Spin conditions in density-matrix bounds: HSO with S–O at 2.6 Å, (9e, 7o)

The model geometry is Cs, with these bond lengths in Å: S–O 1.52; S–H 1.38. Angle: H–S–O 104°. From there S–O is set to 2.6 Å, the pieces moving rigidly. H is the Coulomb Hamiltonian of 9 electrons in the 7 natural orbitals of a ²A″ CASSCF/cc-pVDZ solution, with 8 inner orbitals (7 a′, 1 a″) kept full. This finite model is defined by its integrals in double precision, and its lower bounds say nothing about the continuum.

Orbitals (Cs labels; main atomic weights; outer means beyond the valence shells):
1 (a′): mainly s; O 2s 44%, S 3s 43%
2 (a″): S 3pπ
3 (a′): on O; O 2p 84%, O 2s 16%
4 (a′): σ(S–O); O 2p 53%, S 3p 47%
5 (a″): O 2pπ
6 (a′): σ*(S–O); S 3p 53%, O 2p 46%
7 (a′): outer O p

The determinant Φ with occupations |2222100⟩ and unpaired spins up lies at −472.7403 hartree. E is H's lowest doublet eigenvalue, in millihartree (mEh) from there, and −E will be called the correlation energy. How much does each way of imposing the spin tighten the lower bound, and can the bounds order the doublet and the quartet of this H?

Energy bounds are rounded outwards (lower ones down, upper ones up). The gaps and percentages that follow come from the printed numbers.

⟨H⟩ is linear in the one- and two-electron density matrices (the moments), so its minimum under conditions that every state obeys is a lower bound, here certified in interval arithmetic. The minimizing moments are called the optimum. With annihilators a, occupations n = a†a and their total N, ⟨B†B⟩ ≥ 0 for any linear combination B of monomials aa (D), a†a† (Q) or a†a (G). For aaa (T1) or a†aa (T2), the three-electron terms cancel in ⟨B†B + BB†⟩ ≥ 0. T2′ is ⟨B†B + CC†⟩ ≥ 0, where C is of type a†aa and B adds single annihilators to it.

Full CI (240 ²A″ functions) gives a state Ψ with the leading weights |2222100⟩ 0.663, |2220120⟩ 0.201, |2221110⟩ 0.127, |2202102⟩ 0.0025, |2211111⟩ 0.0014, |2121210⟩ 0.0012 and occupations 1.999, 1.998, 1.990, 1.465, 1.002, 0.537, 0.010. Ψ proves E ≤ −152.392 and is numerically exact, so a lower bound's gap to that is its own slack. The lowest quartet (⁴A′, led by |2122110⟩ 0.674, |2121120⟩ 0.320) is at most −130.406 and the lowest sextet (⁶A′, led by |2112111⟩ 0.666, |2111121⟩ 0.303) is at most 922.1.

With only ⟨X(N − 9)⟩ = 0, for X = 1 or a†a, every spin is admitted. ⟨X(S_z − 1/2)⟩ = 0 admits every S ≥ 1/2. ⟨S²⟩ = 3/4 can also be put on spin-averaged moments. One can also fix ⟨S²⟩ together with any S_z of the doublet. In the top component, S_z = 1/2, which is Ψ's and has 5 ↑ and 4 ↓ electrons, ⟨S₋S₊⟩ = 3/4 − 1/2×3/2 = 0, so ⟨XS₊⟩ = 0 as well.

Lower bounds on E, with gaps over the correlation energy (– was not run):
imposed | moments | DQG | DQG+T1 | DQG+T1+T2′ | seconds | ⟨S²⟩ at DQG
no spin | 365 | −160.37 (5.2%) | −157.21 (3.2%) | −152.865 (0.31%) | 0.1/0.2/1.5 | 0.70
S², averaged | 365 | −160.34 (5.2%) | −157.14 (3.1%) | −152.861 (0.31%) | 0.1/0.2/1.4 | 0.75
S_z = 1/2 alone | 923 | −155.89 (2.3%) | −154.55 (1.4%) | – | 0.6/1 | 0.81
S², S_z = 1/2, S₊ | 923 | −155.39 (2.0%) | −154.371 (1.3%) | −152.453 (0.040%) | 0.6/1.2/7.4 | 0.75

The top component closes 62% of the averaged DQG gap.

With S_z = 1/2 alone, the DQG optimum breaks ⟨XS₊⟩ = 0 for X = a†₅↓a₅↑.
term of XS₊ | Ψ | that optimum
a†₁↑a†₅↓a₅↑a₁↓ | 0.000 | 0.000
a†₂↑a†₅↓a₅↑a₂↓ | 0.000 | 0.000
a†₃↑a†₅↓a₅↑a₃↓ | 0.000 | 0.002
a†₄↑a†₅↓a₅↑a₄↓ | −0.043 | −0.033
n₅↓ − n₅↑n₅↓ | 0.085 | 0.100
a†₅↓a†₆↑a₆↓a₅↑ | −0.042 | −0.026
a†₅↓a†₇↑a₇↓a₅↑ | 0.000 | −0.001
sum | 0.000 | 0.042

Even in the top component, the DQG optimum violates T1, for example on orbitals 3 [on O], 4 [σ(S–O)], 6 [σ*(S–O)] and 7 [outer O p]. Take B₁ = a₇↑a₆↑a₃↓ and B₂ = a₇↑a₄↓a₃↑ (braces are anticommutators).
rounded mean of | Ψ | DQG
{B₁†, B₁} = n₃↓n₆↑n₇↑ + (1−n₃↓)(1−n₆↑)(1−n₇↑) = 1 − n₃↓ − n₆↑ − n₇↑ + n₃↓n₆↑ + n₃↓n₇↑ + n₆↑n₇↑ | 0.0004 | 0.0009
{B₂†, B₂} = n₃↑n₄↓n₇↑ + (1−n₃↑)(1−n₄↓)(1−n₇↑) | 0.0004 | −0.0002
{B₁†, B₂} = [n₇↑ + (1−n₇↑)]a†₃↓a†₆↑a₄↓a₃↑ = a†₃↓a†₆↑a₄↓a₃↑ | 0.0000 | −0.0021
The last column's −0.0002 for B₂ is already impossible, and the cross term makes it worse. For B = B₁ + B₂, ⟨B†B + BB†⟩ = 0.0009 − 0.0002 − 2×0.0021 = −0.0035, against 0.0008 in Ψ. Alone, this 2×2 block gives E ≥ −155.31, closing 2.7% of the gap.

There too, the DQG optimum violates T2, for example on orbitals 4 [σ(S–O)], 5 [O 2pπ] and 6 [σ*(S–O)]. For B = a†₅↑a₆↓a₄↓, {B†, B} = n₄↓(1−n₅↑)n₆↓ + (1−n₄↓)n₅↑(1−n₆↓) = n₅↑ − n₄↓n₅↑ + n₄↓n₆↓ − n₅↑n₆↓ has the mean 0.0002 in Ψ, but −0.0015 in that optimum. Alone, this inequality gains next to nothing.

With averaged moments, the DQG optimum violates T1, for example on orbitals 4 [σ(S–O)], 5 [O 2pπ] and 6 [σ*(S–O)]. Take B₁ = a₆↓a₆↑a₅↑ and B₂ = a₆↑a₅↓a₄↑.
rounded mean of | averaged Ψ | DQG
{B₁†, B₁} = n₅↑n₆↑n₆↓ + (1−n₅↑)(1−n₆↑)(1−n₆↓) = 1 − n₅↑ − n₆↑ − n₆↓ + n₅↑n₆↑ + n₅↑n₆↓ + n₆↑n₆↓ | 0.435 | 0.480
{B₂†, B₂} = n₄↑n₅↓n₆↑ + (1−n₄↑)(1−n₅↓)(1−n₆↑) | 0.086 | 0.023
{B₁†, B₂} = −[n₆↑ + (1−n₆↑)]a†₅↑a†₆↓a₅↓a₄↑ = −a†₅↑a†₆↓a₅↓a₄↑ | −0.185 | −0.153
In the last column the cross term's size exceeds the Cauchy–Schwarz limit √(0.480×0.023) = 0.105. For B = B₁ + 3B₂, ⟨B†B + BB†⟩ = 0.480 + 9×0.023 − 6×0.153 = −0.231, against 0.099 in the averaged Ψ.

The quartet is bounded with averaged moments and ⟨S²⟩ = 15/4. With the top component's bounds and the two trial energies, that encloses its height above the doublet.
conditions | quartet ≥ | at least | at most
DQG | −133.44 | −133.44 − (−152.392) = 18.952 | −130.406 − (−155.39) = 24.984
DQG+T1 | −131.213 | −131.213 − (−152.392) = 21.179 | −130.406 − (−154.371) = 23.965
DQG+T1+T2′ | −130.460 | −130.460 − (−152.392) = 21.932 | −130.406 − (−152.453) = 22.047
DQG proves that the doublet is the lower of the two in these orbitals, and the last rung pins the splitting to a width of 0.115, or 0.52% of the trial energies' difference.